The hyperfine ground state of a metal ion with 13 nuclei

A spin 1, S₁, has H = Σ A S₁·I (model values, MHz) with 6 × ¹H (I = 1/2, A = 10), 1 × ¹H (I = 1/2, A = 6), 4 × ¹⁹F (I = 1/2, A = 4), 1 × ¹⁹F (I = 1/2, A = 2) and 1 × ⁵¹V (I = 7/2, A = −50). Bound the lowest energy E₀.

Bounds are rounded outwards (lower ones down, upper ones up), term by term in the sums for δ. Errors come from the printed bounds.

E₀ is at least the sum of the minima of H's parts, and for spins a ≤ b a dot product lies between −a(b+1) and ab. Nucleus by nucleus, E₀ ≥ −6×10×(1/2)×(1 + 1) − 6×(1/2)×(1 + 1) − 4×4×(1/2)×(1 + 1) − 2×(1/2)×(1 + 1) − 50×1×(7/2) = −259.

Call the groups' total spins S₂ to S₆. A star of bonds has no sign problem, so by Perron–Frobenius the ground state has each at its largest size, K = 6×1/2 = 3 for S₂, 1/2 for S₃, 4×1/2 = 2 for S₄, 1/2 for S₅ and 7/2 for S₆. Lieb–Mattis gives its total spin, S = |3 + 1/2 + 2 + 1/2 − 7/2 − 1| = 3/2. The collinear state gives E₀ ≤ −1×(10×3 + 6×1/2 + 4×2 + 2×1/2 + 50×7/2) = −217, and group by group E₀ ≥ −10×1×(3 + 1) − 6×(1/2)×(1 + 1) − 4×1×(2 + 1) − 2×(1/2)×(1 + 1) − 50×1×(7/2) = −235.

Slice the couplings into nested layers, each with one coupling to a sum of spins S(…):
  4 S₁·S₂ ≥ −4×1×(3 + 1) = −16
  2 S₁·S(2,3) ≥ −2×1×(7/2 + 1) = −9
  2 S₁·S(2,3,4) ≥ −2×1×(11/2 + 1) = −13
  2 S₁·S(2,3,4,5) ≥ −2×1×(6 + 1) = −14
  −50 S₁·S₆ ≥ −50×1×(7/2) = −175
So E₀ ≥ −227.

The negative couplings give at least −175, and the positive ones can be treated better. Split S₁ into 2 spins 1/2, and minimize each alone. For spin 1/2 and A > 0 the ground state has every group up and the central spin down, mixed with single flip-flops. Its energy is −ΣAK/2 − δ, where the secular equation reads δ = Σ A²K/(2ΣAK + 2δ − A). Here 2ΣAK = 84 and A²K = 10²×3 = 300, 6²×1/2 = 18, 4²×2 = 32, 2²×1/2 = 2. The right side falls with δ, so upper and lower bounds alternate, starting from half the largest A:
  δ ≤ 5 gives δ ≥ 300/84 + 18/88 + 32/90 + 2/92 ≥ 3.571 + 0.204 + 0.355 + 0.021 = 4.151
  δ ≥ 4.151 gives δ ≤ 300/82.302 + 18/86.302 + 32/88.302 + 2/90.302 ≤ 3.646 + 0.209 + 0.363 + 0.023 = 4.241
  δ ≤ 4.241 gives δ ≥ 300/82.482 + 18/86.482 + 32/88.482 + 2/90.482 ≥ 3.6371 + 0.2081 + 0.3616 + 0.0221 = 4.2289
  δ ≥ 4.2289 gives δ ≤ 300/82.4578 + 18/86.4578 + 32/88.4578 + 2/90.4578 ≤ 3.6383 + 0.2082 + 0.3618 + 0.0222 = 4.2305
So E₀ ≥ −175 − 2×(84/4 + 4.2305) = −225.461.

From above, couple spins of sizes a and b to c (a ⊗ b → c), step by step. In a coupled state Sᵢ acts as gᵢS(X) (projection theorem), with g = 1 at first. Joining X to Y adds the energy G times the product S(X)·S(Y), where G = Σ A gᵢgⱼ over the bonds between them:
  Align S(1,6) to 9/2: g = 2/9 for spin 1 and 7/9 for spin 7/2, inner bonds −50×3.5 = −175.
  Align S(2,3,4,5) to 6: g = 1/12 for spin 1/2, 1/3 for spin 2 and 1/2 for spin 3.
  S(1,6) with S(2,3,4,5), 9/2 ⊗ 6 → 3/2: product (3.75 − 24.75 − 42)/2 = −31.5, G = 10×(2/9)×(1/2) + 6×(1/12)×(2/9) + 4×(2/9)×(1/3) + 2×(1/12)×(2/9) = 14/9, energy −49.
So E₀ ≤ −175 − 49 = −224, with S = 3/2.

Diagonalizing 335 states certifies −224.593 ≤ E₀ ≤ −224.592 MHz. Measured from the upper end, and relative to the 7.592 that it gains below the collinear state, the errors are 453% for nuclei, 137% for groups, 32% for layers, 11% for δ and 7.8% for the coupled state. At total Sᶻ = 3/2, ⟨Sᶻ⟩ ≈ −0.563 for S₁, 1.794 for S₂, 0.334 for S₃, 1.487 for S₄, 0.440 for S₅ and −1.992 for S₆.